Casimir inequalities for a spin-½ Heisenberg strip with three sites, one square and two pentagons per cell

Each cell n ∈ ℤ has spins aₙ, bₙ and cₙ of length ½ (ħ = 1), and

H = Σₙ [2 (aₙ·cₙ + bₙ·cₙ₊₁ + cₙ·aₙ₊₂) + 3 (aₙ·aₙ₊₁ + aₙ·bₙ₊₁)].

Bound the ground-state energy per cell, e, in exact rationals by adding angular momenta.

Bounds and percentage ranges are rounded outwards (lower ends down, upper ends up), but a fraction's decimal after ≈ is rounded to the nearest. The gap and percentages come from the printed bounds.

Averaged over n, let x = ⟨aₙ·cₙ⟩, y = ⟨aₙ·aₙ₊₁⟩, z = ⟨aₙ·bₙ₊₁⟩, u = ⟨bₙ·cₙ₊₁⟩ and v = ⟨cₙ·aₙ₊₂⟩, so that e = 2x + 3y + 3z + 2u + 2v. A block here is two groups of spins, with one coupling inside each and one between them. The pairs in a group of total length A add up to [A(A + 1) − Σs(s + 1)]/2, and groups of lengths A ≥ B have a scalar product in [−B(A + 1), AB]. A block's lowest level is a linear inequality on the means, and a linear program combines these.

Single bonds give x ≥ −3/4, y ≥ −3/4, z ≥ −3/4, u ≥ −3/4 and v ≥ −3/4, so e ≥ −3/2 − 9/4 − 9/4 − 3/2 − 3/2 = −9.

Blocks of three spins:
- a₁·(c₁ + a₂) ≥ −½×(1 + 1), so x + y ≥ −1 (the last optimum had −3/2).
- c₁·(a₁ + a₃) ≥ −½×(1 + 1), so x + v ≥ −1 (was −3/2).
- a₂·(a₁ + a₃) ≥ −½×(1 + 1), so y ≥ −1/2 (was −3/4).
- b₂·(a₁ + c₃) ≥ −½×(1 + 1), so z + u ≥ −1 (was −3/2).
- a₃·(c₁ + b₄) ≥ −½×(1 + 1), so z + v ≥ −1 (was −3/2).
Then e = (x + y) + (x + v) + 2y + 2(z + u) + (z + v) ≥ −1 − 1 − 1 − 2 − 1 = −6. An optimal point is x = −1/2, y = −1/2, z = −1/2, u = −1/2, v = −1/2.

Blocks of four spins:
- a₃·(c₁ + c₃ + b₄) ≥ −½×(3/2 + 1), so x + z + v ≥ −5/4 (was −3/2).
- c₂·(b₁ + a₂ + a₄) ≥ −½×(3/2 + 1), so x + u + v ≥ −5/4 (was −3/2).
- a₂·(a₁ + a₃ + b₃) ≥ −½×(3/2 + 1), so 2y + z ≥ −5/4 (was −3/2).
Then e = (3/4)(x + z + v) + (5/4)(x + u + v) + (3/2)(2y + z) + (3/4)(z + u) ≥ −15/16 − 25/16 − 15/8 − 3/4 = −41/8 = −5.125. An optimal point is x = −3/8, y = −3/8, z = −1/2, u = −1/2, v = −3/8.

Blocks of five spins:
- a₂·(a₁ + c₂ + a₃ + b₃) ≥ −½×(2 + 1), so x + 2y + z ≥ −3/2 (was −13/8).
- a₃·(c₁ + a₂ + c₃ + b₄) ≥ −½×(2 + 1), so x + y + z + v ≥ −3/2 (was −13/8).
- a₃·(c₁ + a₂ + a₄ + b₄) ≥ −½×(2 + 1), so 2y + z + v ≥ −3/2 (was −13/8).
Then e = (3/5)(x + 2y + z) + (3/5)(x + y + z + v) + (4/5)(x + u + v) + (3/5)(2y + z + v) + (6/5)(z + u) ≥ −9/10 − 9/10 − 1 − 9/10 − 6/5 = −49/10 = −4.9. An optimal point is x = −7/20, y = −7/20, z = −9/20, u = −11/20, v = −7/20.

Blocks of six spins:
- a₃·(c₁ + a₂ + c₃ + a₄ + b₄) ≥ −½×(5/2 + 1), so x + 2y + z + v ≥ −7/4 (was −37/20).
Then e = (3/2)(x + 2y + z + v) + (1/2)(x + u + v) + (3/2)(z + u) ≥ −21/8 − 5/8 − 3/2 = −19/4 = −4.75. An optimal point is x = −1/4, y = −1/4, z = −1/2, u = −1/2, v = −1/2.

All two-group blocks of up to six among nine consecutive spins (ordered a₁, b₁, c₁, a₂, …), with 24 unknowns, give e ≥ −4.3350 from 21 inequalities, a separate certificate that is not printed.

From above, take products of blocks in which two groups at full length are coupled to their least total spin. The projection theorem gives the moments, and a bond between blocks has their product. Periods of 1, 2 and 3 cells were searched.
- Single spins, repeated every two cells: point a₁, b₁, c₂ up and c₁, a₂, b₂ down. Then x = −1/4, y = −1/4, z = −1/4, u = 1/4 and v = −1/4, so e ≤ −2.
- Pairs, repeated every two cells: couple a₁ with a₂ to a singlet, so that ⟨a₁·a₂⟩ = −3/4; likewise b₁ with c₂; likewise b₂ with c₃. Then x = 0, y = (−3/4 + 0)/2 = −3/8, z = 0, u = −3/4 and v = 0, so e ≤ −21/8 = −2.625.
- Up to five spins, repeated every three cells: couple a₁ + c₃ (spin 1) with b₂ to total spin ½, pointing up, so that, for example, ⟨a₁·b₂⟩ = −1/2, ⟨aᶻ₁⟩ = 1/3 and ⟨bᶻ₂⟩ = −1/6; likewise a₂ + c₄ with b₃, pointing up; likewise a₃ + c₅ with b₄, pointing down. Then x = (1/9 − 2×1/9)/3 = −1/27, y = (1/9 − 2×1/9)/3 = −1/27, z = −1/2, u = −1/2 and v = (−2×1/9 + 1/9)/3 = −1/27, so e ≤ −149/54 ≈ −2.7593.

Numerically, locally translation-invariant density matrices on 11 spins certify e ≥ −3.997 (0.7 s for the best cluster tried), and a matrix-product state of bond dimension 32 certifies e ≤ −3.638 (1 s). The gap between the rational bounds −4.3350 (from all two-group blocks) and −149/54 is 1.58, about 43% of |e| ≈ 3.638. By the numerical bounds, the rational lower bound's own error is 21 to 45% of that gap.

The matrix-product state has x = −0.1546, y = −0.2532, z = −0.3858, u = −0.4316 and v = −0.2747 (uncertified). Its excess over −19/4, which includes its own error, is the sum of each inequality's slack times its multiplier:

inequality | slack | multiplier | product
x + 2y + z + v ≥ −7/4 | 0.4285 | 3/2 | 0.6428
x + u + v ≥ −5/4 | 0.3891 | 1/2 | 0.1946
z + u ≥ −1 | 0.1826 | 3/2 | 0.2739

These products, from the rounded means, add up to 1.1113.

With coupling J on the x, u and v bonds, e = Jx + 3y + 3z + Ju + Jv. Leaving out the uncoupled pairs, the inequalities above give:

J | optimal x, y, z, u, v | e ≥
0 to 3/2 | −1/4, −1/4, −3/4, −1/4, −1/4 | −3 − (3/4)J
3/2 to 12 | −1/4, −1/4, −1/2, −1/2, −1/2 | −9/4 − (5/4)J